Temple's bound with a proved gap for a C₈H₆ dication with one triangle and one pentagon in the Hubbard model

The neutral parent is C₈H₆, with the SMILES [CH2]C1=CC([CH2])=C2C=C12. Its eight carbons, numbered in that order, have one π orbital each, and the nine bonds are 1–2–3–4–5, 6–7–8, 2–8, 4–6 and 6–8. The Hamiltonian is H = −t Σ hᵢⱼ + U Σ nᵢ↑nᵢ↓, where hᵢⱼ = Σσ (c†ᵢσ cⱼσ + h.c.) hops along a bond. Here t = 1 and U = 2, so energies are in units of t.

With six π electrons and total spin 0, this finite lattice model has 1,176 multiplets, with energies E₀ ≤ E₁ ≤ …. We bound E₀ from both sides, using only products of the Hamiltonian with vectors.

Bounds are rounded outwards: lower ones (including Temple's ρ) down, and upper ones (the mean energies) up. Differences and percentages come from the printed numbers.

Temple's inequality says that a state with mean energy m and variance σ² gives E₀ ≥ m − σ²/(ρ − m), provided that m < ρ ≤ E₁. It follows from ⟨(H − E₀)(H − ρ)⟩ ≥ 0. A Ritz value for E₁ is an upper bound, so it can't serve as ρ. But the repulsion is positive, so no level Eⱼ falls as U grows, and at U = 0 all are known. The Hückel levels are −2.5321, −1.3473, −1.2470, 0, 0.4450, 0.8794, 1.8019 and 2. Listing their occupations from the lowest up, the free singlets begin:

level | occupations | energy
E₀ | 222 | −10.2528
E₁ | 2211 | −9.0058
E₂ | 2121 | −8.9055
E₃ | 22101 | −8.5608
E₄ | 21201 | −8.4605
E₅ | 221001 | −8.1264
E₆ | 212001 | −8.0261
E₇ | 2202 | −7.7588
E₈ | 1221 | −7.7207
E₉ | 2112 | −7.6585
E₁₀ | 2022 | −7.5582
E₁₁ | 22011 | −7.3138

The free E₁ gives ρ = −9.006, but at U = 2 the best trial state has m = −8.334005, which is above it. So start from E₁₁ ≥ −7.314 and raise U in steps, with the start and the steps planned from the numerical low spectrum up to the final U. Eⱼ ≥ x means that at most j levels lie below x, so finding i of them in a window under x leaves at most j − i below the window, there and at all larger U. Residuals verify each value to 10⁻⁴ (0.02 s in all, without the planning).

U | known | eigenvalues found below that | conclusion
0.15 | E₁₁ ≥ −7.314 | −7.3751, −7.4734, −7.5544, −7.5767 | E₇ ≥ −7.577
0.3 | E₇ ≥ −7.577 | −7.6394, −7.7896 | E₅ ≥ −7.790
0.55 | E₅ ≥ −7.790 | −7.8338, −7.9136 | E₃ ≥ −7.914
0.85 | E₃ ≥ −7.914 | −7.9654 | E₂ ≥ −7.966
1 | E₂ ≥ −7.966 | −7.9710 | E₁ ≥ −7.972

So ρ = −7.972 is valid at U = 2, whereas such a chain from E₉ or E₁₀ is estimated to end near −8.16. The trial states are Lanczos vectors grown from the free ground singlet, which has Σ⟨nᵢ↑nᵢ↓⟩ = 2×0.067 + 2×0.269 + 0.115 + 2×0.144 + 0.120 = 1.195, and so m ≈ −10.2528 + 2×1.195. The tridiagonal matrix begins with −7.86, −1.95, 0.39, 1.81, 3.70 on its diagonal and 1.57, 2.67, 4.49, 4.75 beside it. Lehmann's bound is Temple's for the vector of the same Krylov space that makes it highest. Widths are shares of the 0.472 that m gains in all.

Lanczos steps | m ≥ E₀ | σ² | ρ − m | Temple | width | Lehmann | width
0 | −7.862 | 2.45 | −0.110 | no bound | – | no bound | –
1 | −8.2514 | 0.4158 | 0.2794 | −9.74 | 315% | −9.57 | 279%
2 | −8.305 | 0.140 | 0.333 | −8.73 | 90% | −8.61 | 65%
3 | −8.324 | 0.0551 | 0.352 | −8.49 | 35% | −8.424 | 21%
4 | −8.330 | 0.0210 | 0.358 | −8.389 | 13% | −8.366 | 7.6%
6 | −8.33358 | 0.00240 | 0.36158 | −8.3403 | 1.4% | −8.3379 | 0.92%
8 | −8.33396 | 0.000285 | 0.36196 | −8.33475 | 0.17% | −8.33446 | 0.11%
10 | −8.3340009 | 0.0000245 | 0.3620009 | −8.334069 | 0.014% | −8.334047 | 0.0098%
12 | −8.334005 | 0.0000030 | 0.362005 | −8.334014 | 0.0019% | −8.334011 | 0.0013%

Taking E₀ ≈ −8.334005, after two steps the upper bound is off by 0.029 and Temple's by 0.40. The inequality allows the admixed states to sit at ρ, 0.362 above E₀, while their typical excitation energy σ²/(m − E₀) is 0.140/0.029 ≈ 4.8. The numerical E₁ ≈ −7.196 in place of ρ would narrow Temple's last bracket by a factor of 3.14. Temple's last bound is −8.334014, and Lehmann's best gives −8.334011 ≤ E₀ ≤ −8.334005. This singlet is nondegenerate, with the next at least 0.362005 higher.